Quantum free energy of scalar vibrations on a three-dimensional net with coordination 3, 4 and 5 at T = 1/10

The infinite net has sites A to E in each cell (r₁,r₂,r₃). The bonds are A–A(0,0,1), A–C, A–C(0,−1,0), A–D, B–B(0,0,1), B–D(1,−1,0), B–E, C–E, C–E(0,−1,0), D–D(0,0,1) and their translates, where a bare letter means cell 0. Each site has one displacement u, with mass 1. Bonds have energy ½κ(u − u′)², with κ = 1 on every bond. With ħ and Boltzmann's constant 1, bound W, the excess of the quantum over the classical free energy per mode.

Bounds are rounded outwards (lower ones down, upper ones up), and the gaps between them come from the printed numbers.

W is the mean of g = T ln(sinh y/y), y = 5√x, over the eigenvalues x = ω² of D, the matrix of force constants. As a sum of T ln(1 + x/ν²) over Matsubara frequencies ν, g(x) has derivatives of alternating sign. The absolute entries of D map the site weights (4, 1, 2, 2, 1) to (34, 9, 18, 17, 8), at most 9 times as much, so x ≤ 9.

Summing the squares in a row of Dᵏ gives the diagonal of D²ᵏ.
At A, D²: 5² + 5×1² = 30; D⁴: 30² + 2×10² + 3×9² + 3×2² + 11×1² = 1366.
At B, D²: 4² + 4×1² = 20; D⁴: 20² + 3×8² + 7² + 2×2² + 7×1² = 656.
At C, D²: 4² + 4×1² = 20; D⁴: 20² + 2×9² + 2×7² + 2×2² + 8×1² = 676.
At D, D²: 4² + 4×1² = 20; D⁴: 20² + 9² + 3×8² + 4×2² + 5×1² = 694.
At E, D²: 3² + 3×1² = 12; D⁴: 12² + 3×7² + 2² + 7×1² = 302; D⁶: 57² + 2×44² + 43² + 24² + 2×12² + 3×11² + 2×10² + 7×2² + 13×1² = 10438.

For k = 0, 1, …, the moments mₖ = ⟨xᵏ⟩ begin 1, 4, 102/5, 118, 3694/5, 4888, 168354/5, 1195466/5. The means of (9 − x)xᵏ begin 5, 78/5, 328/5, 1616/5, 8806/5, 51606/5.

A Gauss, Radau or Lobatto rule replaces the spectrum by a few weighted nodes with the same moments up to order K, fixing none, one or both ends of x's range as nodes. The others are the roots of a polynomial that is orthogonal under the weight which vanishes at those ends. The rule integrates a Hermite interpolant of g, whose remainder has one sign, so rules with a node at 0 give lower bounds and the others upper bounds.
K = 1: Lobatto gives (5/9) g(0) + (4/9) g(9), so W ≥ 0.515.
   Gauss gives g(4), so W ≤ 0.701.
K = 2: Radau gives (11/51) g(0) + (40/51) g(51/10), so W ≥ 0.641.
   Radau gives (125/147) g(78/25) + (22/147) g(9) ≈ 0.507 + 0.174, so W ≤ 0.681.
K = 3: Lobatto gives (529/3690) g(0) + 0.7737 g(164/39) + (698/8415) g(9) ≈ 0 + 0.5596 + 0.0962, so W ≥ 0.655.
   Gauss, from the roots of 55x² − 455x + 698, gives 0.5324 g(2.034) + 0.4676 g(6.238) ≈ 0.2382 + 0.4335, so W ≤ 0.672.
K = 4: Radau, from the roots of 349x² − 3425x + 7172, gives 0.08249 g(0) + 0.5924 g(3.029) + 0.32508 g(6.7850) ≈ 0 + 0.34628 + 0.31741, so W ≥ 0.6636.
   Radau, from the roots of 529x² − 3704x + 4616, gives 0.407537 g(1.62192) + 0.55059 g(5.3800) + 0.041871 g(9) ≈ 0.15582 + 0.46544 + 0.04857, so W ≤ 0.6699.
K = 5: Lobatto, from the roots of 4616x² − 39205x + 69228, gives 0.0599494 g(0) + 0.490944 g(2.504) + 0.422254 g(5.9892) + 0.0268526 g(9) ≈ 0 + 0.25286 + 0.38167 + 0.03115, so W ≥ 0.6656.
   Gauss, from the roots of 2958x³ − 37625x² + 131899x − 109090, gives 0.27692 g(1.1978) + 0.52208 g(4.2121) + 0.2010 g(7.310) ≈ 0.08527 + 0.37799 + 0.20545, so W ≤ 0.6688.
K = 6: Radau, from the roots of 54545x³ − 770957x² + 3189410x − 3597221, gives 0.03636 g(0) + 0.3473 g(1.839) + 0.4620 g(4.758) + 0.1543 g(7.538) ≈ 0 + 0.1449 + 0.3615 + 0.1607, so W ≥ 0.6671.
   Radau, from the roots of 186758x³ − 2141606x² + 6689855x − 4846514, gives 0.22967 g(1.0384) + 0.4825 g(3.732) + 0.27330 g(6.6972) + 0.01450 g(9) ≈ 0.06370 + 0.32319 + 0.26472 + 0.01682, so W ≤ 0.6685.

Gaps are relative to the last row's midpoint, W ≈ 0.668, and some odd K are skipped.
K | W ≥ | W ≤ | gap/W
6 | 0.6671 | 0.6685 | 0.21%
7 | 0.66754 | 0.66824 | 0.10%
8 | 0.66782 | 0.66817 | 0.052%
10 | 0.667993 | 0.668093 | 0.015%
12 | 0.668037 | 0.668070 | 0.0049%
14 | 0.668050 | 0.668062 | 0.0018%
16 | 0.6680553 | 0.6680592 | 0.00058%
These rules and 16 exact moments took 0.2 s. The Wigner–Kirkwood series begins 5/3 − 85/12 + 36875/567 − 1154375/1512 ≈ −703.9, with growing terms. At K = 8, knowing only x ≤ 18 gives W ≤ 0.66821, and having no ceiling W ≤ 0.66824, which multiply the gap by 1.1 and 1.2.

The derivatives of √x and ln x alternate too, so the K = 16 rules put the zero-point energy per mode at 0.95728 ≤ ⟨ω⟩/2 ≤ 0.95755. For the classical free energy T⟨ln(ω/T)⟩ they give only the upper bound 0.2895, since the lower rule has a node at ω = 0.